The scattering length of the tail 1/r⁴ + 4/r¹² outside a hard core in the s wave, bounded by its Born series

In the continuum in three dimensions, H = −∇² + g v(r) (ħ = 1, mass ½), with v(r) = 1/r⁴ + 4/r¹² outside a hard core at r = 1, where the wavefunction vanishes. At zero energy and ℓ = 0 the radial function R approaches 1 − a/r. How tightly do N Born terms confine a at g = 12 and g = −7.9, and what changes with v divided by r²?

Bounds are rounded outwards (lower ones down, upper ones up), as is the limit on the eigenvalues x, but coefficients in formulas go to the nearest. Percentages, except shares of μ, come from the printed numbers.

Expand r R = Σ(−g)ⁿfₙ from the free solution f₀ = r − 1. Later orders are bounded and solve −fₙ₊₁″ = v fₙ with fₙ₊₁(1) = 0. Then a = 1 + m₀g − m₁g² + m₂g³ − …, with mₙ = fₙ₊₁(∞).

v f₀ = 1/r³ − 1/r⁴ + 4/r¹¹ − 4/r¹²
f₁ = 169/495 − 1/(2r) + 1/(6r²) − 2/(45r⁹) + 2/(55r¹⁰)
m₀ = 169/495 ≈ 0.3414141
v f₁ = 169/(495r⁴) − 1/(2r⁵) + 1/(6r⁶) + 676/(495r¹²) − 92/(45r¹³) + 116/(165r¹⁴) − 8/(45r²¹) + 8/(55r²²)
f₂ = 130133/5230225 − 169/(2970r²) + 1/(24r³) − 1/(120r⁴) − 338/(27225r¹⁰) + 23/(1485r¹¹) − 29/(6435r¹²) + 2/(4275r¹⁹) − 2/(5775r²⁰)
m₁ = 130133/5230225 ≈ 0.02488096
m₂ ≈ 0.002660212, m₃ ≈ 0.0003017531, m₄ ≈ 0.00003470716, m₅ ≈ 4.006711×10⁻⁶, m₆ ≈ 4.630234×10⁻⁷

These are moments of a positive measure μ on the eigenvalues x of the Birman–Schwinger kernel K = √v (−∇²)⁻¹ √v, and a − 1 = ∫ g dμ/(1 + gx). Here Tr K = 67/330 ≈ 0.20303 and Tr K² = 327/22022 ≈ 0.014849, which exceeds each x², so 0 < x < 1/8.2. For g > −8.2, Jensen's inequality for dμ shows that 1 + (169g/495)/(1 + 0.0728762g) is below a for repulsion and above it for attraction. For x dμ it gives a ≤ 1 + 169g/495 − 0.0248810g²/(1 + 0.106918g). For (1 − 8.2x)dμ, whose mean is (m₁ − 8.2m₂)/(m₀ − 8.2m₁) ≈ 0.0223249, it gives a ≥ 1 + 0.168178g/(1 + 0.0223249g) + 0.173237g/(1 + 5g/41). With m₀m₂ − m₁² ≈ 0.00028917, m₀m₃ − m₁m₂ ≈ 0.000036834 and m₁m₃ − m₂² ≈ 4.3118×10⁻⁷, the two-point Gauss rule sharpens the first formula to 1 + (169g/495 + 0.0186077g²)/(1 + 0.127378g + 0.00149109g²). Decimals are shown rounded, while these formulas, the Born sums and the bounds use unrounded ones. The tables use such rules for N moments, fixing nodes at the ends of the range as needed (Radau, Lobatto), and gaps are relative to a − 1 as found by direct integration.

At g = 12 the series diverges, its radius being below m₁/m₂ ≈ 9.353:
N | Born sum | lower | upper | gap
1 | 5.097 | 2.66 | 5.10 | 99%
2 | 1.514 | 3.18 | 3.65 | 19%
3 | 6.111 | 3.435 | 3.528 | 3.8%
4 | −0.1462 | 3.4702 | 3.491 | 0.84%
5 | 8.490 | 3.4737 | 3.47714 | 0.14%
6 | −3.474 | 3.476494 | 3.47685 | 0.014%
7 | 13.12 | 3.476514 | 3.4765401 | 0.0011%
Direct integration (uncertified) gives 3.4765376, so the upper bound has 70% of the slack at N = 4.

At g = −7.9 the sector has no bound state, since 7.9 < 8.2:
N | Born sum | lower | upper | gap
1 | −1.697 | −72.8 | −1.6 | 374%
2 | −3.250 | −44.2 | −5.3 | 204%
3 | −4.562 | −38.1 | −11.6 | 139%
4 | −5.737 | −34.5 | −16.7 | 94%
5 | −6.805 | −28.6 | −17.90 | 56%
6 | −7.779 | −20.6 | −18.0262 | 14%
7 | −8.668 | −18.24 | −18.03443 | 1.1%
Direct integration (uncertified) gives −18.03483, so the four-term sum misses by 65% and the Gauss rule by 7.0%.

With v divided by r²:
v f₀ = 1/r⁵ − 1/r⁶ + 4/r¹³ − 4/r¹⁴
f₁ = 163/4290 − 1/(12r³) + 1/(20r⁴) − 1/(33r¹¹) + 1/(39r¹²)
m₀ = 163/4290 ≈ 0.03799534
v f₁ = 163/(4290r⁶) − 1/(12r⁹) + 1/(20r¹⁰) + 326/(2145r¹⁴) − 4/(11r¹⁷) + 44/(195r¹⁸) − 4/(33r²⁵) + 4/(39r²⁶)
f₂ = 373591/277531800 − 163/(85800r⁴) + 1/(672r⁷) − 1/(1440r⁸) − 163/(167310r¹²) + 1/(660r¹⁵) − 11/(13260r¹⁶) + 1/(4554r²³) − 1/(5850r²⁴)
m₁ = 373591/277531800 ≈ 0.001346120
m₂ ≈ 0.00005950002, m₃ ≈ 2.731056×10⁻⁶
Now Tr K = 59/780 ≈ 0.075641 and Tr K² = 6029/2585700 ≈ 0.0023317, so 0 < x < 1/20. For g > −20, 1 + 0.0154216g/(1 + 0.0140992g) + 0.0225738g/(1 + g/20) ≤ a ≤ 1 + 163g/4290 − 0.00134612g²/(1 + 0.0442011g). At g = 12 that is 1.32758 ≤ a ≤ 1.32929, around the integrated 1.328497, a gap of 0.52% instead of 3.8%. The Gauss rule 1 + (163g/4290 + 0.000658564g²)/(1 + 0.0527613g + 0.000303275g²) gives a ≥ 1.328467. Numerically, the largest x is 1/21.55 instead of 1/8.650, and its share of μ 72% instead of 57%.